Cutting a C₂₁H₁₅ radical with four hexagons into fragments: lower bounds in the Hubbard model

The molecule is C₂₁H₁₅, with the SMILES [CH2]C=C1C2=CC=CC=C2C2=CC(C=C)=CC3=C2C1=CC=C3. Its 21 carbons, numbered in that order, have one π orbital each, and the 24 bonds are 1–2–…–14, 15–16–…–21, 3–18, 4–9, 10–17, 12–15 and 16–21. The Hamiltonian is H = −t Σ hᵢⱼ + U Σ nᵢ↑nᵢ↓, where hᵢⱼ = Σσ (c†ᵢσ cⱼσ + h.c.) hops along a bond. Here t = 1 and U = 3, so energies are in units of t.

We bound E₀, the lowest energy of this finite lattice model with 21 π electrons, using interacting pieces of at most six atoms.

Bounds are rounded outwards (lower ones down, upper ones up, after a tiny safety margin that can shift even round values), unless marked “about”. Gaps and percentages come from the printed numbers.

From above, the best determinant found gives −13.927 and a matrix-product state of bond dimension 300 gives E₀ ≤ −16.115, with a hopping energy of −25.3. For a lower bound, put xᵢ = nᵢ − 1 and qᵢ = xᵢ²/2. Since Σxᵢ = 0, the on-site terms equal 3Σqᵢ. If H is cut into pieces, E₀ is at least the sum of their lowest eigenvalues, each taken over all electron numbers N and spins S (Anderson's bound).

Start with the bonds. Each term is shared equally among those of the 24 pieces that contain it. Like pieces share a row.

piece | how many | N, S | energy ≥
−h₁₂ + 3q₁ + (3/2)q₂ | 2 | 2, 0 | −1.1697
−h₂₃ + (3/2)q₂ + q₃ | 10 | 2, 0 | −1.4704
−h₃₄ + q₃ + q₄ | 7 | 2, 0 | −1.5616
−h₅₆ + (3/2)(q₅ + q₆) | 5 | 2, 0 | −1.3861

So E₀ ≥ −2×1.1697 − 10×1.4704 − 7×1.5616 − 5×1.3861 = −34.9051. The pieces' ground states disagree: ⟨q₂⟩ is 0.127 in {1, 2} but 0.175 in {2, 3} (the trial state has 0.133). Moving a little of a term to the piece where it contributes the higher energy raises the sum.

The next table tunes the shares, then adds a free-electron piece that spans the whole graph (its minimum is −Σ|one-electron levels|), and then lets overlapping pieces trade terms Sᵢ·Sⱼ, xᵢxⱼ and longer hops that cancel in the sum. A piece that lies inside a larger one is dropped. A linking piece is a bond that those rings miss, with its neighbours if that makes at most six.

pieces | how many | atoms in each | equal | tuned | free piece | trades | gap/hopping energy | seconds
bonds | 24 | 2 | −34.91 | −34.77 | −24.57 | −24.57 | 33% | 4.7
stars (an atom and its neighbours) | 19 | 3–4 | −21.13 | −18.89 | −18.89 | −18.75 | 10% | 7.0
connected triples | 35 | 3 | −23.62 | −21.81 | −20.56 | −20.49 | 17% | 15
hexagons with linking pieces | 6 | 5–6 | −19.91 | −19.49 | −18.92 | −18.74 | 10% | 15
connected sets of four | 61 | 4 | −23.69 | −18.66 | −18.66 | −18.10 | 7.8% | 120
bonds with all their neighbours | 22 | 4–6 | −21.08 | −18.25 | −18.25 | −17.44 | 5.2% | 100

For the bonds with all their neighbours, the three steps remove 57%, 0% and 16% of the equal shares' gap. The connected sets of four end above the hexagons with linking pieces, although the latter have up to six atoms. Without the free piece, the tuned bonds do worse than simply dropping U, which gives about −28.53.

Here is a whole certificate on the stars, with the shares from the column “tuned” rounded. A piece's slack is its mean in the trial state less its bound.

piece | copies | N, S | energy ≥ | slack
−h₁₂ − 0.6h₂₃ + 3(q₁ + q₂) − 0.2q₃ | 1 | 2, 0 or 4, 0 | −1.301 | 0.051
−0.4(h₂₃ + h₃₄ + h₃,₁₈) + 3.2q₃ | 1 | tie, 2 to 6 electrons | −0.801 | 0.226
−0.6h₃₄ − 0.7h₄₅ − 0.5h₄₉ + 3.1q₄ + 0.3q₅ | 1 | tie, 3 to 5 electrons | −1.418 | 0.226
−0.6(h₃,₁₈ + h₁₇,₁₈) − 0.7h₁₈,₁₉ + 3.1q₁₈ + 0.5q₁₉ | 1 | tie, 3 to 5 electrons | −1.492 | 0.229
−0.3h₄₅ − 0.4h₅₆ − 0.1q₄ + 2q₅ + 0.3q₆ | 1 | 2, 0 or 4, 0 | −0.594 | 0.106
−0.5(h₄₉ + h₉,₁₀) − 0.6h₈₉ + 0.3q₈ + 3.1q₉ | 1 | tie, 3 to 5 electrons | −1.194 | 0.205
−0.6h₅₆ − 0.5h₆₇ + 0.7q₅ + 2.9q₆ − 0.2q₇ | 1 | 2, 0 or 4, 0 | −0.925 | 0.126
−0.5h₆₇ − 0.6h₇₈ − 0.2q₆ + 2.9q₇ + 0.5q₈ | 1 | 2, 0 or 4, 0 | −0.960 | 0.141
−0.4(h₇₈ + h₈₉) + 0.3q₇ + 2.2q₈ − 0.1q₉ | 1 | 3, 1/2 | −0.680 | 0.111
−0.5h₉,₁₀ − 0.8h₁₀,₁₁ − 0.6h₁₀,₁₇ + 3q₁₀ + 1.1q₁₁ + 0.1q₁₇ | 1 | 4, 1 | −1.443 | 0.239
−0.2(h₁₀,₁₁ + h₁₁,₁₂) + 1.3q₁₁ | 1 | tie, 2 to 4 electrons | −0.328 | 0.078
−0.4(h₁₀,₁₇ + h₁₆,₁₇ + h₁₇,₁₈) + 3q₁₇ | 1 | tie, 2 to 6 electrons | −0.826 | 0.171
−0.8h₁₁,₁₂ − 0.5h₁₂,₁₃ − 0.9h₁₂,₁₅ + 0.6q₁₁ + 3.1q₁₂ − 0.1q₁₃ + 1.1q₁₅ | 1 | 3, 1/2 or 5, 1/2 | −1.733 | 0.234
−0.5h₁₂,₁₃ − h₁₃,₁₄ − 0.1q₁₂ + 3.1q₁₃ + 3q₁₄ | 1 | 2, 0 or 4, 0 | −1.184 | 0.019
−0.1(h₁₂,₁₅ + h₁₅,₁₆) + 0.8q₁₅ | 1 | tie, 2 to 4 electrons | −0.147 | 0.044
−0.9h₁₅,₁₆ − 0.6h₁₆,₁₇ − 0.7h₁₆,₂₁ + 1.1q₁₅ + 3.1q₁₆ − 0.1q₁₇ + 0.3q₂₁ | 1 | 4, 1 | −1.736 | 0.260
−0.3(h₁₆,₂₁ + h₂₀,₂₁) − 0.1q₁₆ + 0.2q₂₀ + 1.9q₂₁ | 1 | 3, 1/2 | −0.484 | 0.107
−0.3h₁₈,₁₉ − 0.4h₁₉,₂₀ − 0.1q₁₈ + 2.2q₁₉ + 0.2q₂₀ | 1 | 2, 0 or 4, 0 | −0.587 | 0.139
−0.6h₁₉,₂₀ − 0.7h₂₀,₂₁ + 0.3q₁₉ + 2.6q₂₀ + 0.8q₂₁ | 1 | 3, 1/2 | −1.145 | 0.149

So E₀ ≥ −1.301 − 0.801 − 1.418 − 1.492 − 0.594 − 1.194 − 0.925 − 0.960 − 0.680 − 1.443 − 0.328 − 0.826 − 1.733 − 1.184 − 0.147 − 1.736 − 0.484 − 0.587 − 1.145 = −18.978. The slacks add up to 2.861, which is this certificate's gap up to rounding, and 9% of that lies in the piece on {15, 16, 17, 21}. The best entry in the table of all the cuts gives −17.44 ≤ E₀ ≤ −16.115.